Exactly solvable pieces for the spin-1/2 Heisenberg model on the simple cubic lattice with third-neighbour bonds, J = (1, 1/2)

Spins 1/2 sit on the infinite simple cubic lattice with third-neighbour bonds. Its 3D cell has one site (A), and A(1,0,0) is A shifted by (1,0,0) cells. Each cell's seven bonds form two symmetry classes:
class 1, J₁ = 1: A–A(1,0,0), A–A(0,1,0), A–A(0,0,1) (first neighbours, making a connected net)
class 2, J₂ = 1/2: A–A(1,1,1), A–A(1,1,−1), A–A(1,−1,1), A–A(1,−1,−1) (third neighbours, making separate nets)
H = Σ J Sᵢ·Sⱼ counts each bond once, with ħ = 1. Bound the ground-state energy per site, e.

Decimal bounds are rounded outwards (lower ones down, upper ones up). Gaps and percentages come from the printed numbers.

Let cₖ be the mean of ⟨S·S⟩ over class k. The classes have 3 and 4 bonds per site, so e = 3c₁ + 2c₂. An operator inequality on a small piece, averaged over its symmetry copies, constrains c₁ and c₂ in any state. Minimizing e under such constraints gives a lower bound. A piece's sites are numbered as listed, and a sum of spins shares its letter with its quantum number.

Single bonds allow −3/4 ≤ c₁, c₂ ≤ 1/4, so e ≥ −15/4, with the optimum c = (−3/4, −3/4).

Stars.
(a) On the six-arm star {A, A(1,0,0), A(−1,0,0), A(0,1,0), A(0,−1,0), A(0,0,1), A(0,0,−1)}, K = S₂+…+S₇ and T = S₁+K give S₁·K = (1/2)T(T+1) − (1/2)K(K+1) − 3/8, with minimum −2 at (K, T) = (3, 5/2) (next −3/2 at (2, 3/2), then −1 at (1, 1/2)). Its six bonds of class 1 give 6c₁ ≥ −2, which the last optimum's −9/2 violates.
(b) On the 14-arm star {A, A(1,0,0), A(−1,0,0), A(0,1,0), A(0,−1,0), A(0,0,1), A(0,0,−1), A(1,1,1), A(1,1,−1), A(1,−1,1), A(1,−1,−1), A(−1,1,1), A(−1,1,−1), A(−1,−1,1), A(−1,−1,−1)}, K = S₂+…+S₁₅ and T = S₁+K give S₁·K = (1/2)T(T+1) − (1/2)K(K+1) − 3/8, with minimum −4 at (K, T) = (7, 13/2) (next −7/2 at (6, 11/2), then −3 at (5, 9/2)). Its six class-1 and eight class-2 bonds give 6c₁ + 8c₂ ≥ −4, which the last optimum's −21/2 violates.
By (a) and (b), e = (1/4)(6c₁) + (1/4)(6c₁ + 8c₂) ≥ −1/2 − 1 = −3/2, now at c = (−1/3, −1/4).

Complete multipartite pieces.
(c) On the complete bipartite graph of 2 + 5 sites {A, A(2,0,0), A(1,0,0), A(1,1,1), A(1,1,−1), A(1,−1,1), A(1,−1,−1)}, K = S₁+S₂, L = S₃+…+S₇ and T = K+L give K·L = (1/2)T(T+1) − (1/2)L(L+1) − (1/2)K(K+1), with minimum −7/2 at (K, L, T) = (1, 5/2, 3/2) (next −5/2 at (1, 3/2, 1/2)). Its bonds 1–3, 2–3 (class 1) and 1–4, 1–5, 1–6, 1–7, 2–4, 2–5, 2–6, 2–7 (class 2) give 2c₁ + 8c₂ ≥ −7/2, which the last optimum's −8/3 satisfies.
They gain nothing, as c = (−1/3, −1/4) still satisfies all 12 inequalities kept for these pieces. The others aren't listed here.

Trial states give upper bounds.
Put A up, reversing with each step along the first, second or third axis. Then 3 of 3 and 4 of 4 bonds are antiparallel, so c = (−1/4, −1/4) and e ≤ −5/4 = −1.25.
On each antiparallel bond, with i up and j down, now apply exp(−2iθ SˣᵢSʸⱼ), and write s = sin θ, u = cos θ. These gates commute, and a partner of spin S shortens a site's mean spin by u^(2S). Summing 2S over a site's partners gives m = 14. With g = uᵐ⁻¹, a gated bond's ⟨S·S⟩ is multiplied by gᵢgⱼ + s(gᵢ + gⱼ):
  c₁ = −(1/4)u²⁶ − (1/2)su¹³
  c₂ = −(1/4)u²⁶ − (1/2)su¹³
At s = 0.07, c ≈ (−0.268435, −0.268435) and e ≤ −1.3421.

Each row keeps the pieces above it, except in the last column. Gaps run from the exact fractions above to the −1.3421 of the gated state, relative to its magnitude.
pieces added | inequalities kept for these pieces (the strongest for each left side) | e ≥ | gap | e ≥ from these and single bonds
single bonds | 4 | −3.7500 | 179% | −3.7500
stars | 6 | −1.5000 | 12% | −1.5000
complete multipartite pieces | 12 | −1.5000 | 12% | −1.6786
The last column also rests on:
  8c₁ + 4c₂ ≥ −4, from equal weights on the complete bipartite graph of 2 + 6 sites {A, A(1,1,0), A(1,0,0), A(0,1,0), A(0,0,1), A(0,0,−1), A(1,1,1), A(1,1,−1)}
  for complete multipartite pieces, e = (1/14)(2c₁ + 8c₂) + (5/14)(8c₁ + 4c₂) ≥ −1/4 − 10/7 = −47/28
Of the inequalities kept in all rows together, 14 aren't printed above, as no bound in the table needs them.

So −1.5000 ≤ e ≤ −1.3421. The gated state leaves slack 0.3894 in (a) and 0.2419 in (b). Multiplied by 1/4 and 1/4, that is 62% and 38% of the gap of 0.1579. With e ≤ −1.3421, single bonds and the lettered inequalities force −0.334 ≤ c₁ ≤ −0.228; −0.329 ≤ c₂ ≤ −0.171.

Varying J₂ alone also uses:
  8c₂ ≥ −5/2, from equal weights on the eight-arm star {A, A(1,1,1), A(1,1,−1), A(1,−1,1), A(1,−1,−1), A(−1,1,1), A(−1,1,−1), A(−1,−1,1), A(−1,−1,−1)}
The bound is then a broken line:
J₂ | optimal c | e ≥
0 to 1 | (−1/3, −1/4) | −1 − J₂
1 to 2 | (−1/4, −5/16) | −3/4 − (5/4)J₂